Periodic minorants for the fluxonium potential φ² − cos φ

A Josephson junction shunted by an inductor, at zero flux, has H = 4n² + V in units of its charging energy, with V = φ² − cos φ. Here n = −i d/dφ, and φ runs over the whole line. Bound the two lowest levels, E₀ and E₁.

Bounds, including those on π² and E₁ − E₀, are rounded outwards (lower ones down, upper ones up). Gaps come from the printed numbers.

Replacing the cosine by −1 leaves an oscillator of frequency 4, so E₀ ≥ 1.00 and E₁ ≥ 5.00. To do better, take a whole number M, put z = cos(φ/M), and keep the first J of the positive terms in φ² = M²[2(1 − z) + (1/3)(1 − z)² + (4/45)(1 − z)³ + …], for |φ| ≤ πM. Neumann cuts at ±πM only lower the levels, so in each parity the lesser of the inner level and the least V outside is a lower bound. With M = 2, V > 38.2 outside, as π² > 9.8, and J = 1 gives V ≥ −2z² − 8z + 9 inside. The inner problem's lowest even and odd states ψ have the sign of a factor G, so μₜ = ∫zᵗGψ dφ are moments of a positive measure (Handy and Bessis). Write (H − E)Gh(z) = GR, with primes for d/dz. Then ∫GRψ dφ = 0 is their recursion.
For E₀, with G = 1 and μ₀ = 1:
  R = (z² − 1)h″ + zh′ + (−2z² − 8z + 9 − E)h
  −2μₜ₊₂ − 8μₜ₊₁ + [(t² + 9) − E]μₜ − t(t − 1)μₜ₋₂ = 0
  μ₂ = 4.5 − 0.5E − 4μ₁
  μ₃ = −18 + 2E + 21μ₁ − 0.5Eμ₁
  μ₄ = 100.25 − 13.5E + 0.25E² − 110μ₁ + 4Eμ₁
At E = 1.25,
  h = z⁴ + 1.3z² + 0.4z + 0.4
  h′ = 4z³ + 2.6z + 0.4
  h″ = 12z² + 2.6
  R = −2z⁶ − 8z⁵ + 21.15z⁴ − 11.2z³ − 0.725z² + 0.3z + 0.5
R is positive for −1 < z < 1, with minimum 0.0079 at z ≈ 0.669. As h > 0 too, the local energy E + R/h exceeds E, and E₀ > 1.25 (Barta).
For E₁, with G = sin(φ/4) and μ₀ = 1:
  R = (z² − 1)h″ + (2z + 1)h′ + (−2z² − 8z + 9.25 − E)h
  −2μₜ₊₂ − 8μₜ₊₁ + [0.25(4t² + 4t + 37) − E]μₜ + tμₜ₋₁ − t(t − 1)μₜ₋₂ = 0
  μ₂ = 4.625 − 0.5E − 4μ₁
  μ₃ = −18 + 2E + 21.625μ₁ − 0.5Eμ₁
  μ₄ = (6801 − 904E + 16E² − 7424μ₁ + 256Eμ₁)/64
At E = 5.4,
  h = z⁴ + z³ + 1.6z² + 1.3z + 0.68
  h′ = 4z³ + 3z² + 3.2z + 1.3
  h″ = 12z² + 6z + 3.2
  R = −2z⁶ − 10z⁵ + 12.65z⁴ + 4.45z³ − 5z² − 0.635z + 0.718
R is positive for −1 < z < 1, with minimum 0.14 at z ≈ 0.458. Also h > 0, so E₁ > 5.4.

The table has the best bounds found for other M and J too, each with an exactly checked h. Diagonalization guides the choice of M, E and the highest moment, and the times leave out the lower orders run first. The gap is from E₀'s lower bound to its best upper bound, which is given below, relative to E₁ − E₀ ≈ 4.60.

M | J | highest moment in either parity | E₀ ≥ | E₁ ≥ | gap | seconds
2 | 1 | 12 | 1.322 | 5.69 | 0.011 | 0.2
2 | 2 | 12 | 1.3651 | 5.917 | 0.0014 | 0.2
3 | 1 | 16 | 1.349 | 5.84 | 0.0049 | 0.3
3 | 3 | 16 | 1.37143 | 5.9657 | 3.2×10⁻⁵ | 0.3
4 | 4 | 20 | 1.3715735 | 5.967127 | 5.9×10⁻⁷ | 0.4
5 | 8 | 32 | 1.3715745 | 5.9671600063 | 3.7×10⁻⁷ | 1

For M = 3 and J = 3 the potential is −4.8z³ + 5.4z² − 23.4z + 21.8. Moments up to z⁴, z⁸, z¹² and z¹⁶ give E₀ ≥ −0.8, 1.299, 1.37112 and 1.37143.

From above, a Gaussian of variance v, and φ times it, have the energies
  1/v + v − exp(−0.5v)
  3/v + 3v − (1 − v) exp(−0.5v)

oscillator states of each parity | v | E₀ ≤ | E₁ ≤
1 | 1 | 1.394 | 6.001
4 | 1 | 1.3715798 | 5.967176
12 | 1 | 1.3715762 | 5.9671600097
45 | 0.4 | 1.3715762 | 5.9671600100

So the best bounds put the transition energy E₁ − E₀ in [4.59558380, 4.59558551].